The Neumann gap of a polyomino of 24 squares

· · · · · A ·
· · B C · D E
· F G H · I ·
J K L M N O ·
P Q R · · · ·
S T U V W · ·
· · X · · · ·

With ∂ψ/∂n = 0 on the boundary of these 24 unit squares, the continuum −∇² has λ₁ = 0. Bound λ₂. Refine the bounds with high-order elements.

Bounds are rounded outwards (lower ones down, upper ones up). Widths come from the printed bounds.

Let m be the mean of ψ on a square. Over adjacent pairs, Σ(m − m′)² ≤ ∫|∇ψ|², and the variance within the squares is at most ∫|∇ψ|²/π². Adding the variances between and within them gives 1/λ₂ ≤ 1/a + 1/π², where a is the gap of the squares' graph Laplacian.

Dropping CH, FK, HM, PQ, QR, ST and TU leaves a tree. Join every pair of squares by its path. By Cauchy–Schwarz, 24/a is at most the largest total length of the paths through one link.

link | smaller side | sizes | each side's summed distances to it | total length
LM | ADEIMNO | 7, 17 | 20, 38 | 7×17 + 17×20 + 7×38 = 725
MN | ADEINO | 6, 18 | 14, 55 | 6×18 + 18×14 + 6×55 = 690
NO | ADEIO | 5, 19 | 9, 73 | 5×19 + 19×9 + 5×73 = 631
KL | JKPQST | 6, 18 | 9, 50 | 6×18 + 18×9 + 6×50 = 570
IO | ADEI | 4, 20 | 5, 92 | 4×20 + 20×5 + 4×92 = 548
LR | RUVWX | 5, 19 | 8, 52 | 5×19 + 19×8 + 5×52 = 507
GL | BCFGH | 5, 19 | 5, 55 | 5×19 + 19×5 + 5×55 = 465
RU | UVWX | 4, 20 | 4, 71 | 4×20 + 20×4 + 4×71 = 444
DI | ADE | 3, 21 | 2, 112 | 3×21 + 21×2 + 3×112 = 441
JK | JPS | 3, 21 | 3, 71 | 3×21 + 21×3 + 3×71 = 339
JP | PS | 2, 22 | 1, 92 | 2×22 + 22×1 + 2×92 = 250
UV | VW | 2, 22 | 1, 92 | 2×22 + 22×1 + 2×92 = 250
BG | BC | 2, 22 | 1, 76 | 2×22 + 22×1 + 2×76 = 218
KQ | QT | 2, 22 | 1, 74 | 2×22 + 22×1 + 2×74 = 214
AD | A | 1, 23 | 0, 134 | 23 + 134 = 157
DE | E | 1, 23 | 0, 134 | 23 + 134 = 157
PS | S | 1, 23 | 0, 114 | 23 + 114 = 137
VW | W | 1, 23 | 0, 114 | 23 + 114 = 137
BC | C | 1, 23 | 0, 98 | 23 + 98 = 121
QT | T | 1, 23 | 0, 96 | 23 + 96 = 119
UX | X | 1, 23 | 0, 94 | 23 + 94 = 117
FG | F | 1, 23 | 0, 78 | 23 + 78 = 101
GH | H | 1, 23 | 0, 78 | 23 + 78 = 101

So a ≥ 24/725 and λ₂ ≥ 0.0329. The full Laplacian has the diagonal (1, 2, 2, 3, 1, 2, 4, 3, 2, 2, 4, 4, 3, 2, 2, 3, 4, 3, 2, 3, 4, 2, 1, 1). With 0.0605 taken off it, the pivots are 0.940, 1.94, 1.42, 1.88, 0.406, 1.94, 2.72, 1.56, 0.706, 1.94, 2.77, 2.83, 1.60, 1.31, −0.239, 2.31, 2.86, 2.08, 1.38, 1.39, 2.21, 1.49, 0.267, 0.0017. Only O's is negative, so a > 0.0605 and λ₂ ≥ 0.0601. From above, try a bilinear ψ with these corner values:

  ·   ·   ·   ·   ·  24  24   ·
  ·   ·  −3  −3  −2  23  23  23
  ·  −5  −4  −2  −2  20  21  23
 −7  −6  −5  −2   2  13  15   ·
 −7  −7  −6  −3   4  10  13   ·
 −8  −8  −8  −8 −10 −10   ·   ·
 −8  −8  −9  −9 −10 −10   ·   ·
  ·   ·  −9  −9   ·   ·   ·   ·

Summed from A to X, ∫|∇ψ|² = (6 + 10 + 4 + 40 + 16 + 12 + 40 + 64 + 268 + 4 + 12 + 60 + 192 + 460 + 76 + 6 + 16 + 96 + 0 + 4 + 6 + 16 + 0 + 0)/6 = 704/3, ∫ψ² = (19884 + 328 + 184 + 17050 + 18232 + 906 + 400 + 64 + 10846 + 1642 + 1302 + 606 + 96 + 2116 + 5890 + 2028 + 1900 + 1452 + 2304 + 2452 + 2604 + 3088 + 3600 + 2916)/36 = 50945/18 and ∫ψ = 0. Without its mean, ψ gives λ₂ ≤ 0.0830. On triangles of diameter h, Crouzeix–Raviart elements with Liu's correction, and conforming linear ones, give these lower and upper bounds:

h | edges | lower | upper | width/upper | time
1 | 162 | 0.0657 | 0.0833 | 21% | 10 ms
1/2 | 612 | 0.0702 | 0.0772 | 9.1% | 20 ms
1/4 | 2376 | 0.0721 | 0.0750 | 3.9% | 40 ms
1/8 | 9360 | 0.0729 | 0.0741 | 1.6% | 0.3 s (also bounding λ₃ to λ₆)

The finest mesh also proves λ₃ ≥ ρ = 0.245. For a normalized trial state u of energy Λ < ρ and a field σ with div σ = −Λu and σ·n = 0 on the walls, let η² = ∫|σ − ∇u|². Lehmann–Goerisch gives 1/λ₂ ≤ 1/Λ + ρη²/(Λ²(ρ − Λ)).

degree | triangles | η² | lower | upper Λ | width/upper | time
2 | 96 | 0.0022 | 0.0720 | 0.0751 | 4.1% | 10 ms
3 | 336, graded | 2.8×10⁻⁵ | 0.073482 | 0.0735227 | 0.055% | 30 ms
4 | 576, graded | 7.8×10⁻⁷ | 0.0735020 | 0.0735032 | 0.0016% | 80 ms